Counting the levels of a sum of two powers

In the continuum in three dimensions, H = −∇² + V(r) (ħ = 1, mass ½), with V(r) = √r − 4/√r. For E = 2, 1.4 and 0.6, limit the number N(ℓ) of levels below E with angular momentum ℓ, and the total Σ(2ℓ + 1)N(ℓ).

Limits and their constants are rounded outwards to the digits shown (lower ones down, upper ones up), before being turned into whole counts. The tables' limits and the percentages come from the printed numbers.

In t = ln r, N(ℓ) counts the levels of −d²/dt² − q below −λ², where λ = ℓ + ½ and q = r²(E − V). At E = 2, q = 4r^(3/2) + 2r² − r^(5/2), which peaks at r ≈ 6.5 and vanishes at 10.5. As q ≤ 43.08 ≤ 7.5², only ℓ ≤ 6 can count (Hardy). Each nodal interval needs its own share of ∫q₊^p dt, where q₊ = max(q, 0) (Bargmann for p = 1, otherwise Glaser–Martin–Grosse–Thirring):
∫q₊ dt ≈ 58.081, times 1/2, gives N ≤ 29.05/λ
∫q₊² dt ≈ 1682.0, times 3/16, gives N ≤ 315.4/λ³
∫q₊⁴ dt ≈ 2150600, times 945/8192, gives N ≤ 248100/λ⁷
∫√q₊ dt ≈ 13.748, times 2/π, gives N ≤ 8.76, as V is monotonic (Calogero–Cohn)
Solvable wells in t, with y ∝ r^b, give both limits. Morse's c + A(2y − y²) has ⌈(√A − √(λ² − c))/|b| − ½⌉ levels. A negative count means none. Interval arithmetic proves:
(a) Aimed at ℓ = 0, y = (r/6.5)^(3/2) allows q ≥ −0.08 + 43(2y − y²), so N ≥ ⌈3.871 − 2√(λ² + 0.08)/3⌉.
(b) Aimed at ℓ = 0, y = (r/6.5)^(5/4) allows q ≤ 44(2y − y²), so N ≤ ⌈4.807 − 4λ/5⌉.
The table has the three integral limits that depend on λ, which are to be rounded down, and the lettered ones, which are to be rounded up. Then come the range that all the limits prove, Calogero and Cohn's included, and the true N from a validated node count.
ℓ | p=1 | p=2 | p=4 | (a) | (b) | proved | N
0 | 58.1 | 2530 | 31800000 | 3.48 | 4.41 | 4–5 | 4
1 | 19.4 | 93.5 | 14600 | 2.85 | 3.61 | 3–4 | 3
2 | 11.7 | 20.2 | 407 | 2.19 | 2.81 | 3 | 3
3 | 8.30 | 7.36 | 38.6 | 1.53 | 2.01 | 2–3 | 2
4 | 6.46 | 3.47 | 6.64 | 0.86 | 1.21 | 1–2 | 1
5 | 5.29 | 1.90 | 1.63 | 0.19 | 0.41 | 1 | 1
6 | 4.47 | 1.15 | 0.51 | −0.47 | −0.39 | 0 | 0
The total, 62, is bracketed by 4 + 9 + 15 + 14 + 9 + 11 = 62 and 5 + 12 + 15 + 21 + 18 + 11 = 82. For ℓ ≤ 6, Bargmann alone allows 387, and all the integrals 159. Numerically, as λ rises from ½, N drops at λ ≈ 1.352, 2.871, 4.363 and 5.834. These have Σλ ≈ 14.420 and Σλ³ ≈ 307.75, which are 50% and 98% of their Lieb–Thirring limits, 29.05 and 315.4.

At E = 1.4, q = 4r^(3/2) + 1.4r² − r^(5/2), which peaks at r ≈ 4.9 and vanishes at 7.95. As q ≤ 23.86 ≤ 5.5², only ℓ ≤ 4 can count. The integrals are about 32.735, 524.81, 205740 and 10.412, so N ≤ 16.37/λ, 98.41/λ³, 23740/λ⁷ and 6.63.
(a) Aimed at ℓ = 0, y = (r/4.9)^(3/2) allows q ≥ −0.01 + 23(2y − y²), so N ≥ ⌈2.697 − 2√(λ² + 0.01)/3⌉.
(b) Aimed at ℓ = 0, y = (r/4.9)^(5/4) allows q ≤ 24(2y − y²), so N ≤ ⌈3.420 − 4λ/5⌉.
ℓ | p=1 | p=2 | p=4 | (a) | (b) | proved | N
0 | 32.8 | 788 | 3040000 | 2.35 | 3.02 | 3–4 | 3
1 | 10.92 | 29.2 | 1390 | 1.69 | 2.22 | 2–3 | 2
2 | 6.55 | 6.30 | 38.9 | 1.02 | 1.42 | 2 | 2
3 | 4.68 | 2.30 | 3.69 | 0.36 | 0.62 | 1 | 1
4 | 3.64 | 1.08 | 0.64 | −0.31 | −0.18 | 0 | 0
The total, 26, is bracketed by 3 + 6 + 10 + 7 = 26 and 4 + 9 + 10 + 7 = 30.

At E = 0.6, q = 4r^(3/2) + 0.6r² − r^(5/2), which peaks at r ≈ 3.3 and vanishes at 5.39. As q ≤ 10.74 ≤ 3.5², only ℓ ≤ 2 can count. The integrals are about 15.106, 108.963, 8645.7 and 7.1557, so N ≤ 7.553/λ, 20.44/λ³, 997.4/λ⁷ and 4.56.
(a) Aimed at ℓ = 0, y = (r/3.3)^(3/2) allows q ≥ 10(2y − y²), so N ≥ ⌈1.608 − 2λ/3⌉.
(b) Aimed at ℓ = 0, y = (r/3.3)^(5/4) allows q ≤ 11(2y − y²), so N ≤ ⌈2.154 − 4λ/5⌉.
ℓ | p=1 | p=2 | p=4 | (a) | (b) | proved | N
0 | 15.2 | 164 | 128000 | 1.27 | 1.76 | 2 | 2
1 | 5.04 | 6.06 | 58.4 | 0.60 | 0.96 | 1 | 1
2 | 3.03 | 1.31 | 1.64 | −0.06 | 0.16 | 0–1 | 1
The total, 10, is bracketed by 2 + 3 = 5 and 2 + 3 + 5 = 10.